24 bosons on Haldane's sphere at 2l = 6 with Gaussian repulsion

N = 24 bosons share the 7 orbitals of one Landau level on a sphere, a finite shell with l = 3. That is the value 2l = (1/3) N − 2 of the Read–Rezayi ν = 3 state. With n_m the number of pairs of angular momentum 2l − m (m even), and Haldane's pseudopotentials V_m as coefficients,
H = 0.406 n₀ + 0.073 n₂ + 0.017 n₄ + 0.007 n₆.
These are the rounded values for exp(−r²/2) in the n = 0 Landau level, with r the chord in magnetic lengths ℓ and radius √3. There is no neutralizing background. Bound the ground-state energy E.

Bounds are rounded outwards (lower ones down, upper ones up), and the certificate's constant down. Gaps come from the printed numbers.

The 4 numbers n_m ≥ 0 sum to 276. Spread evenly over the pair states they give 59.41, the mean energy of all 593,775 states. The occupations 0 12 0 0 0 12 0 of the L_z orbitals give E ≤ 45.15. An unrestricted condensate (30 ms) gives E ≤ 46.20. The best vector in 11,963 occupation states (0.3 s) gives E ≤ 42.40. Gaps to the best upper bound are given as shares of the 17.01 gained below that mean.

Minimizing ⟨H⟩ over mean n_m, under conditions that every state obeys, bounds E from below. The rank-k density multipole has the square G_k = 24 + 2 Σ R_k(m) n_m ≥ 0, where the 6j symbol in R_k(m) = 7(−1)^m{3 3 6−m; 3 3 k} makes it a polynomial in x = (6 − m)(7 − m)/24 − 1: R₁ = x, R₂ = (24 x² + x − 8)/15.
With G₁ alone, the minimum 32.49 has n₀ = 408/11 and n₂ ≈ 238.91, where R₁ ≈ 0.750, −0.167 and G₁ = 0. Dually, with rounded multipliers, every V_m ≥ 0.1335 + 0.3633 R₁, and Σ R_k n_m ≥ −12, so E ≥ 276·0.1335 − 12·0.3633 ≥ 32.48.
With G₁ and G₂ alone, the minimum 41.83 has n₀ ≈ 72.94, n₂ ≈ 163.64 and n₆ = 276/7, where R₂ ≈ 0.417, −0.500, 1.000 and G₁ = G₂ = 0. Dually, again with rounded multipliers, every V_m ≥ 0.1673 + 0.2618 R₁ + 0.1015 R₂, so E ≥ 276·0.1673 − 12·0.3633 ≥ 41.81.
Each row gives the bound, and the multipole that its minimum violates most, both from unrounded n_m.
conditions | E ≥ | gap | worst multipole | time
G_k, k ≤ 1 | 32.49 | 58% | G₂ = −184 | <1 ms
G_k, k ≤ 2 | 41.83 | 3.4% | all ≥ 0 | <1 ms
Onsager's choice, subtracting the potential's own multipole expansion, gives 41.12 (gap 7.5%).

A rounded certificate for the full linear program subtracts
0.1309 G₁ + 0.0507 G₂
from H, leaving the constant −4.35840 and pair energies ≥ 0.16733. So E ≥ 276·0.16733 − 4.35840 ≥ 41.82. The best trial state's excess of 0.58 over that sits, by unrounded values, in G₂ (68%) and n₄ (31%), with the other 1% in smaller terms. The unrounded certificate, which isn't printed, proves the stronger 41.83.

In all, 41.83 ≤ E ≤ 42.40, with the lower bound from the unrounded certificate.

The mean n_m at each optimum, and the structure factor from all the unrounded n_m (uncertified):
m | x | spread evenly | linear program | best trial
0 | 0.75 | 128.14 | 72.94 | 75.57
2 | −0.17 | 88.71 | 163.64 | 154.34
4 | −0.75 | 49.29 | 0 | 12.55
6 | −1.00 | 9.86 | 39.43 | 33.54
G_k/24 for k = 1, …, 6, linear program: 0, 0, 1.00, 11.24, 1.27, 4.91.
Best trial: 0.00, 0.32, 1.57, 9.86, 2.00, 4.82.

Adding ⟨H⟩ ≤ 42.4 and extremizing each quantity proves that every ground state has 72.93 ≤ ⟨n₀⟩ ≤ 76.66, 143.57 ≤ ⟨n₂⟩ ≤ 163.64, 160.59 ≤ ⟨G₄⟩ ≤ 270.33 and G₁ ≤ 4.34. As L(L + 1) = 12 G₁, its angular momentum is L ≤ 6, out of a possible 72.